30 strictly correlated electrons in a Gaussian cloud with an exponential core

In continuous three-dimensional space, 30 electrons have a density ρ that is the sum of a part ∝ exp(−2r), holding 2, and a part ∝ exp(−r²/25), holding 28. Pairs at distance d repel with w = 1/√(d² + 1). V is the least mean repulsion of any plan, a joint distribution of the 30 positions with density ρ.

Bounds on V are rounded outwards (lower ones down, upper ones up), and percentages come from the printed numbers unless stated otherwise.

A first bound uses only ∫r²ρ = 2·3 + 28·37.5 = 1056. As Σ_{i<j} d² = 30Σ|r_i|² − |Σr_i|², the mean d² of the 435 pairs is at most (2/29)·1056 ≈ 72.8, and since w is falling and convex in d², V is at least 435 times w at that d²: V ≥ 50.6.

Upper bounds. The mean number N(r) within r is 1, 2, … at r = 1.12, 1.65, 2.11, 2.49, 2.83, 3.13, 3.40, 3.66, 3.90, 4.13, 4.36, 4.58, 4.79, 5.01, 5.22, 5.44, 5.66, 5.88, 6.12, 6.36, 6.61, 6.88, 7.17, 7.48, 7.83, 8.24, 8.73, 9.36, 10.3. Cut ρ into 3000 thin shells of equal weight, deal them into 100 equally likely configurations, optimize each one's angles and rotate it at random. Placing electrons at N(r) = t, 1 + t, 2 + t, … for 0 < t < 1 gives V ≤ 64.517, the zigzag t, 2 − t, 2 + t, 4 − t, 4 + t, … gives 64.486, and annealing the deal gives 64.462 (32 s).

Lower bounds. Suppose w ≥ g = u(r) + u(r′) + Σ_{l≤L} K_l(r, r′) P_l(cos θ) at all radii and mutual angles θ, where each kernel K_l is positive semidefinite. Summed over all pairs and self-pairs, its term is a sum of squared multipole moments, which average at least those of ρ (zero for l > 0). So V ≥ 29∫ρu + ½∬ρρK₀ − ½Σ∫ρK_l(r, r). A semidefinite program finds g in 22 radial splines, and interval arithmetic checks it everywhere, lowering it slightly where needed. Gaps to the best plan are relative to its repulsion:
L | unknowns | V ≥ | gap | time | g at r = r′ = 5.2
0 | 253 | 45.857 | 29% | 5 s | 0.096
1 | 506 | 59.462 | 7.8% | 12 s | 0.135 + 0.063 cos θ
2 | 759 | 62.420 | 3.2% | 14 s | 0.147 + 0.080 cos θ + 0.029 P₂
3 | 1012 | 63.830 | 0.98% | 12 s | 0.155 + 0.096 cos θ + 0.049 P₂ + 0.019 P₃
4 | 1265 | 64.241 | 0.34% | 24 s | 0.159 + 0.104 cos θ + 0.059 P₂ + 0.029 P₃ + 0.009 P₄
6 | 1771 | 64.418 | 0.068% | 42 s | 0.163 + 0.112 cos θ + 0.070 P₂ + 0.040 P₃ + 0.019 P₄ + 0.007 P₅ + 0.002 P₆
8 | 2277 | 64.420 | 0.065% | 62 s | 0.163 + 0.112 cos θ + 0.070 P₂ + 0.040 P₃ + 0.019 P₄ + 0.007 P₅ + 0.002 P₆
Terms of g under 0.0005 in size are left out.

So 64.420 ≤ V ≤ 64.462. What follows is uncertified. In the best plan, multipole fluctuations account for 2% of the unrounded gap (l = 1), 4% (l = 2), 5% (l = 3), 5% (l = 4), 4% (l = 5) and 3% (l = 6). The rest is any other l, w − g on the plan's pairs, and discretization.

The bound's derivative approximates the Kantorovich potential v = δV/δρ; a trap −v would balance the repulsion. The last three columns are averages over the best plan, for an electron at r and for the count within r:
r | N(r) | ρ | v − v(12) | outward force | distance to nearest neighbour | count's variance
0.52 | 0.20 | 0.26 | 4.19 | 0.20 | 2.2 | 0.2
0.86 | 0.60 | 0.15 | 4.10 | 0.29 | 2.0 | 0.2
2.4 | 3.75 | 0.037 | 3.46 | 0.48 | 2.6 | 0.2
3.4 | 6.99 | 0.026 | 2.97 | 0.50 | 3.0 | 1.7
4.2 | 10.30 | 0.020 | 2.58 | 0.49 | 3.4 | 0.8
4.9 | 13.50 | 0.015 | 2.24 | 0.47 | 3.8 | 1.7
5.6 | 16.73 | 0.011 | 1.92 | 0.45 | 3.9 | 0.7
6.3 | 19.77 | 0.0082 | 1.62 | 0.41 | 4.3 | 1.8
7.2 | 23.11 | 0.0051 | 1.27 | 0.37 | 4.7 | 2.7
8.3 | 26.14 | 0.0026 | 0.893 | 0.31 | 5.4 | 0.9
11 | 29.40 | 0.00032 | 0.196 | 0.21 | 7.2 | 0.3
12 | 29.74 | 0.00013 | 0 | 0.18 | 7.6 | 0.2

How closely the rounded series for g follow w at r = r′ = 5.2:
θ | w | L = 1 | L = 2 | L = 4 | L = 8
15° | 0.593 | 0.196 | 0.250 | 0.342 | 0.384
30° | 0.348 | 0.190 | 0.234 | 0.296 | 0.315
45° | 0.244 | 0.180 | 0.211 | 0.239 | 0.242
60° | 0.189 | 0.167 | 0.183 | 0.188 | 0.189
75° | 0.156 | 0.151 | 0.156 | 0.154 | 0.155
90° | 0.135 | 0.135 | 0.133 | 0.133 | 0.135
105° | 0.120 | 0.119 | 0.115 | 0.120 | 0.120
120° | 0.110 | 0.104 | 0.103 | 0.110 | 0.110
150° | 0.099 | 0.080 | 0.096 | 0.097 | 0.098
180° | 0.096 | 0.072 | 0.096 | 0.094 | 0.095

Each program's dual is a relaxed pair distribution. In any plan 30 + 2⟨Σ_{i<j} P_l(cos θ)⟩ is a mean square, but these distributions need to keep it nonnegative only for l ≤ L:
l | L = 1 | L = 2 | L = 4 | L = 8 | plan
1 | 0.1 | 0.2 | 0.1 | 0.1 | 0.1
2 | −398 | 0.6 | 1.2 | 1.1 | 1.5
3 | 72 | −409 | 1.6 | 2.8 | 2.9
4 | 344 | 301 | 8 | 4 | 6
5 | −22 | 22 | −198 | 19 | 13
6 | −221 | 298 | 209 | 7 | 7